The ground-state spin of Cr₁₂Ni₃ as a triangle between two hexagons

Sites 1…12 are Cr³⁺ (s = 3/2); sites 13, 14, 15 are Ni²⁺ (s = 1). H = Σ J Sᵢ·Sⱼ over 24 bonds (model values, cm⁻¹):
J = 12 on 1–3, 1–5, 3–5, 7–9, 7–11, 9–11
J = 8 on 2–13, 4–14, 6–15, 8–13, 10–14, 12–15
J = 6 on 1–2, 1–6, 2–3, 3–4, 4–5, 5–6, 7–8, 7–12, 8–9, 9–10, 10–11, 11–12
Without diagonalizing, which total spin from 0 to 21 has the least energy E(S)? M is the total Sᶻ.

Bounds are rounded outwards (lower ones down, upper ones up). Differences and the percentage come from the printed bounds.

Lieb–Mattis fails on the loop 1–2–3–1, with its 3 antiferromagnetic bonds. A best collinear state turns 2, 3, 4, 6, 7, 8, 10, 12 down and frustrates 1–5, 2–3, 3–4, 7–8, 7–12, 9–11, for an energy −396 + 2×108 = −180 and |M| = 3. Others tie with it at |M| = 1, 2 and 5. A matrix-product state certifies E(0) ≤ −301.41. Any sector with a lower bound above that is out.

Split H − 18M into solvable pieces, whose minima add up to a lower bound. S(A) sums the spins on the sites A, and a ⊗ b → c gives the sizes of two spins and of their sum. M′ is a piece's own M:
  6 S₂·S₁₃ − 9M′ is least at 3/2 ⊗ 1 → 1/2: 6×(−2.5) − 9×(1/2) = −19.5; likewise S₄·S₁₄, S₆·S₁₅, S₈·S₁₃, S₁₀·S₁₄ and S₁₂·S₁₅
  2 S₁₃·S(2,8) is least at 1 ⊗ 3 → 2: 2×(−4) = −8; likewise S₁₄·S(4,10) and S₁₅·S(6,12)
  3 S(1,2,3)² − 9M′ is least at spin 1/2: 3×0.75 − 9×(1/2) = −2.25; likewise S(1,5,6)², S(3,4,5)², S(7,8,9)², S(7,11,12)² and S(9,10,11)²
  3 S(1,3,5)² is least at spin 1/2: 3×0.75 = 2.25; likewise S(7,9,11)²
Bonds in several pieces get their full J: 2×6 = 12 on 1–3; 6 + 2 = 8 on 2–13 (and bonds equivalent by symmetry). The pieces' fields total 2×9 = 18 on every site. Subtract the squares' s(s+1) terms, 270. The sum is −6×19.5 − 3×8 − 6×2.25 + 2×2.25 − 270 = −420, so at M = S, E(S) ≥ −420 + 18S. That reaches −301.41 at S ≈ 6.59, and excludes S ≥ 7.

A moment bound minimizes ⟨H⟩ requiring only ⟨O†O⟩ ≥ 0 for spin polynomials O of a given degree (at degree 3, scalars and vectors on connected sites), and that S² acts as S(S+1) in the moments used. Optimality adds two facts about a sector's lowest state: ⟨[H, Sᵢ·Sⱼ×Sₖ]⟩ = 0, and ⟨[O, [H, O]]⟩ ≥ 0 for O = Σ c Sᵢ·Sⱼ. Certified bounds on E(S) (costs are for S = 0), with a dash where one wasn't run:
S | multiplets | degree 1 (15 moments, <0.1 s) ≥ | degree 2 (547, 1 s) ≥ | + optimality (547, 1 s) ≥ | + degree 3 (1753, 6 s) ≥ | trial ≤
0 | 1,197,910 | −401.46 | −306.47 | −305.90 | −303.47 | −301.41
1 | 3,404,244 | −399.66 | −305.65 | −305.05 | −302.38 | −299.34
2 | 5,089,826 | −395.94 | −303.69 | −302.72 | −299.67 | –
3 | 6,050,422 | −390.05 | −299.62 | – | – | –
4 | 6,246,576 | −381.71 | −292.27 | – | – | –
5 | 5,791,082 | −370.71 | −281.07 | – | – | –
6 | 4,896,424 | −356.89 | −265.95 | – | – | –
The spins not listed are already excluded.

Degree 1 removes none; degree 2 removes S = 3 to 6; optimality removes none; degree 3 removes S = 2. E(0) is enclosed to 2.06 cm⁻¹ (0.68% of 301.41). The bounds don't decide between S = 0 and 1. The trial energy for S = 1 is 2.07 cm⁻¹ above that for 0, and E(1) is enclosed to 3.04.

Uncertified, symmetrized ⟨Sᵢ·Sⱼ⟩ at S = 0 in the last relaxation (trial state in brackets), for one bond of each symmetry class: −1.39 (−1.36) on 1–2, −1.53 (−1.54) on 1–3, −1.94 (−1.93) on 2–13.